Finite-size gap criteria for a 5-state chain with a matrix-product ground state

On an infinite chain with the states |0⟩, |1⟩, |2⟩, |3⟩, |4⟩, Ω has amplitudes ⋯A(s₁)A(s₂)⋯, where
A(0) = [[0,0,0], [1,0,0], [0,1,0]]
A(1) = [[0,0,0], [0,0,0], [2,0,0]]
A(2) = [[0,0,1], [0,0,0], [0,0,0]]
A(3) = [[2,0,0], [0,−2,0], [0,0,−1]]
A(4) = [[0,1,0], [0,0,1], [0,0,0]]
In H = Σhᵢ, each h projects 2 adjacent sites on the kernel of their density matrix in Ω. Bound the bulk gap Δ.

All bounds are rounded outwards (lower ones down, upper ones up). The factor after “at least” comes from the printed bounds, and is rounded down.

The entries of A(s₁)A(s₂) give the 2-site states that occur in Ω:
(1,1): 2|21⟩ + 4|33⟩ + |40⟩
(1,2): |20⟩ + 2|34⟩ − 2|43⟩
(1,3): −|23⟩ + 2|32⟩ + |44⟩
(2,1): 2|03⟩ − 2|30⟩ + 2|41⟩
(2,2): |04⟩ + 4|33⟩ + |40⟩
(2,3): |02⟩ − 2|34⟩ − |43⟩
(3,1): |00⟩ + 4|13⟩ − 2|31⟩
(3,2): −2|03⟩ + 2|14⟩ − |30⟩
(3,3): |04⟩ + 2|12⟩ + |33⟩
They span 9 of 25 dimensions. Products of length 2 span all 3×3 matrices and 3 sites have exactly 9 zero-energy states. So on any longer stretch those differ only by their end indices, and Ω is the infinite chain's only one. The range of h is the orthogonal complement, spanned by these orthogonal vectors (squared norms in brackets):
φ₁ = |01⟩ (1); φ₂ = |10⟩ (1); φ₃ = |11⟩ (1); φ₄ = |22⟩ (1); φ₅ = |24⟩ (1); φ₆ = |42⟩ (1)
φ₇ = 2|00⟩ + |31⟩ (5); φ₈ = 4|00⟩ − 5|13⟩ − 8|31⟩ (105)
φ₉ = |02⟩ + 2|20⟩ + |43⟩ (6); φ₁₀ = 7|02⟩ − 4|20⟩ + 3|34⟩ + |43⟩ (75)
φ₁₁ = |03⟩ + |14⟩ − |41⟩ (3); φ₁₂ = |03⟩ + 4|14⟩ + 6|30⟩ + 5|41⟩ (78)
φ₁₃ = 2|04⟩ − |12⟩ + |21⟩ − 2|40⟩ (10); φ₁₄ = 34|04⟩ − 7|12⟩ + 17|21⟩ − 20|33⟩ + 46|40⟩ (4010)
φ₁₅ = |23⟩ + |44⟩ (2); φ₁₆ = |23⟩ + |32⟩ − |44⟩ (3)

H² is H plus anticommutators, and only those of overlapping terms can be negative. Projectors obey {h₁,h₂} ≥ −c(h₁ + h₂), where c² is the largest eigenvalue x < 1 of h₁h₂. Its distinct blocks with such an x above 0, with the inner products of the unnormalized vectors:
φ₁|3⟩, φ₂|3⟩, φ₃|4⟩, φ₇|0⟩, φ₈|0⟩, φ₁₁|1⟩, φ₁₂|1⟩ against |3⟩φ₁, |3⟩φ₂, |4⟩φ₃, |0⟩φ₇, |0⟩φ₈, |1⟩φ₁₁, |1⟩φ₁₂: [[0,0,0,0,−5,0,0], [0,0,0,0,0,1,1], [0,0,0,0,0,1,4], [0,1,0,4,8,0,0], [0,−8,0,8,16,0,−30], [0,0,−1,1,−8,−1,5], [6,0,5,1,−8,−4,20]]; (x − 1)⁴(74529x³ − 51934x² + 5999x − 64) = 0; x = 0.554
φ₂|0⟩, φ₃|3⟩, φ₇|1⟩, φ₈|1⟩ against |0⟩φ₁, |3⟩φ₃, |1⟩φ₇, |1⟩φ₈: [[0,0,2,4], [0,0,0,−5], [2,1,0,0], [4,−8,−5,40]]; (441x − 64)(x − 1)³ = 0; x = 64/441
On the 19 states connected to |002⟩ h₁ and h₂ have ranks 10 and 10; x = 0.694
On the 15 states connected to |003⟩ h₁ and h₂ have ranks 9 and 9; x = 0.738
On the 18 states connected to |004⟩ h₁ and h₂ have ranks 10 and 10; x = 0.822
φ₄|0⟩, φ₅|3⟩, φ₆|3⟩, φ₉|2⟩, φ₁₀|2⟩, φ₁₅|4⟩, φ₁₆|4⟩ against |0⟩φ₄, |3⟩φ₅, |3⟩φ₆, |2⟩φ₉, |2⟩φ₁₀, |4⟩φ₁₅, |4⟩φ₁₆: [[0,0,0,2,−4,0,0], [0,0,0,1,1,0,0], [0,0,0,0,0,1,1], [1,0,0,2,14,0,1], [7,0,3,−4,−28,0,1], [0,0,0,0,3,1,−1], [0,1,0,0,3,−1,1]]; (x − 1)⁴(45000x³ − 33422x² + 4207x − 8) = 0; x = 0.583
On the 18 states connected to |023⟩ h₁ and h₂ have ranks 10 and 10; x = 0.767
On the 15 states connected to |024⟩ h₁ and h₂ have ranks 9 and 9; x = 0.761
φ₄|3⟩, φ₅|4⟩, φ₁₅|2⟩, φ₁₆|2⟩ against |3⟩φ₄, |4⟩φ₆, |2⟩φ₁₅, |2⟩φ₁₆: [[0,0,1,1], [0,0,1,−1], [0,1,0,1], [1,−1,0,1]]; (9x − 1)(x − 1)³ = 0; x = 1/9
So c ≤ 0.907: H² ≥ (1 − 2c)H has coefficient −0.814 and fails.

Finite-size criteria. Let εₘ be the least nonzero level of m consecutive terms. Here ε₄ ≥ 0.0666, so for weights wⱼ the translates of (Σwⱼhⱼ)² sum to at least ε₄(Σwⱼ)²H/4, by Cauchy–Schwarz. That sum counts the products of terms n apart with weight qₙ = Σwⱼwⱼ₊ₙ. Compared with q₁H², it lacks only products of commuting terms, which are ≥ 0, and h² = h bounds its excess.
Knabe's flat weights: w = (1, 1, 1, 1), q = (4, 3, 2, 1), so 3H² + H ≥ (4²/4)·0.0666H, which is empty unless ε₄ > 1/4.
Gosset and Mozgunov's j(m + 1 − j): w = (2, 3, 3, 2), q = (26, 21, 12, 4), so 21H² + 5H ≥ (10²/4)·0.0666H, which is empty unless ε₄ > 1/5.

The transfer map E(X) = ΣA(s)XA(s)ᵀ is [[4,1,1], [1,4,1], [4,1,1]] on X₁₁,X₂₂,X₃₃, [[−4,1], [1,2]] on X₁₂,X₂₃ (likewise transposed) and −2 on X₁₃ (likewise transposed). From (x + 2)²x(x − 3)(x − 6)(x² + 2x − 9)² = 0 its top eigenvalue is λ = 6, with left eigenvector L = diag(3, 2, 1) and right R = diag(1, 1, 1). The next in modulus is −4.16, so the correlation length is 2.73.

Upper bound. Superpose, with phases zˣ = e^(ikx), the states in which site x has B in place of A, where B(0) = e₃₁, B(1) = 0, B(2) = −2e₂₃, B(3) = −4e₂₁ − e₃₂, B(4) = −2e₂₂ + e₃₃ in matrix units eᵢⱼ. A term of H feels only the copies with B under it, and each φ with N ≠ 0 contributes:
φ | N = ⟨φ|BA + zAB⟩ | tr(N†LNR)/‖φ‖²
φ₅ | ze₁₃ | 3
φ₆ | −2ze₁₃ | 12
φ₉ | −2ze₁₁ − ze₂₂ − 2ze₃₃ | 3
φ₁₀ | −8ze₁₁ + 11ze₂₂ + (3−17z)e₃₃ | 244/25 − (34/25) cos k
φ₁₁ | −4ze₃₁ | 16/3
φ₁₂ | (6−10z)e₃₁ | 68/39 − (20/13) cos k
φ₁₃ | −2ze₂₁ − 4ze₃₂ | 12/5
φ₁₄ | −114ze₂₁ + (40−88z)e₃₂ | 8.812 − (704/401) cos k
φ₁₅ | −3ze₁₂ + ze₂₃ | 29/2
φ₁₆ | ze₁₂ + 3ze₂₃ | 7
The sum 67.55 − 4.654 cos k, over λ²tr(LR) = 216, is the energy per site: 0.3343 at k = π. Copies 0,1,2,3 sites apart overlap by 17/12, −1, 56/81, −467/972, and the Fourier sum of all overlaps is the squared norm per site, 857/108. So Δ ≤ 0.0422. The single mode Σₓe^(ikx)(Oₓ − ⟨O⟩)Ω with O = |3⟩⟨0| and k = π gives 0.116. Optimizing B on 1, 2, 3 sites (36, 180, 900 parameters, 4 s) gives Δ ≤ 0.0403, 0.0310, 0.0300 at k = π.

The lower bounds from each length follow, but no length makes a finite-size criterion positive. A semidefinite program also looks for a γ for which H² − γH splits into positive m-term pieces and positive distant products, so Δ ≥ γ.
m | largest matrix | εₘ ≥ | unknowns in the program | γ | seconds
2 | 19 | 0.0933 | 21 | fails (≈ −0.65) | 0.04
3 | 85 | 0.0858 | 768 | fails (≈ −0.046) | 0.5
4 | 381 | 0.0666 | – | not run | 0.3

So Δ ≤ 0.0300, and none of these lower bounds is positive. The level ε₄ exceeds Δ by a factor of at least 2.2.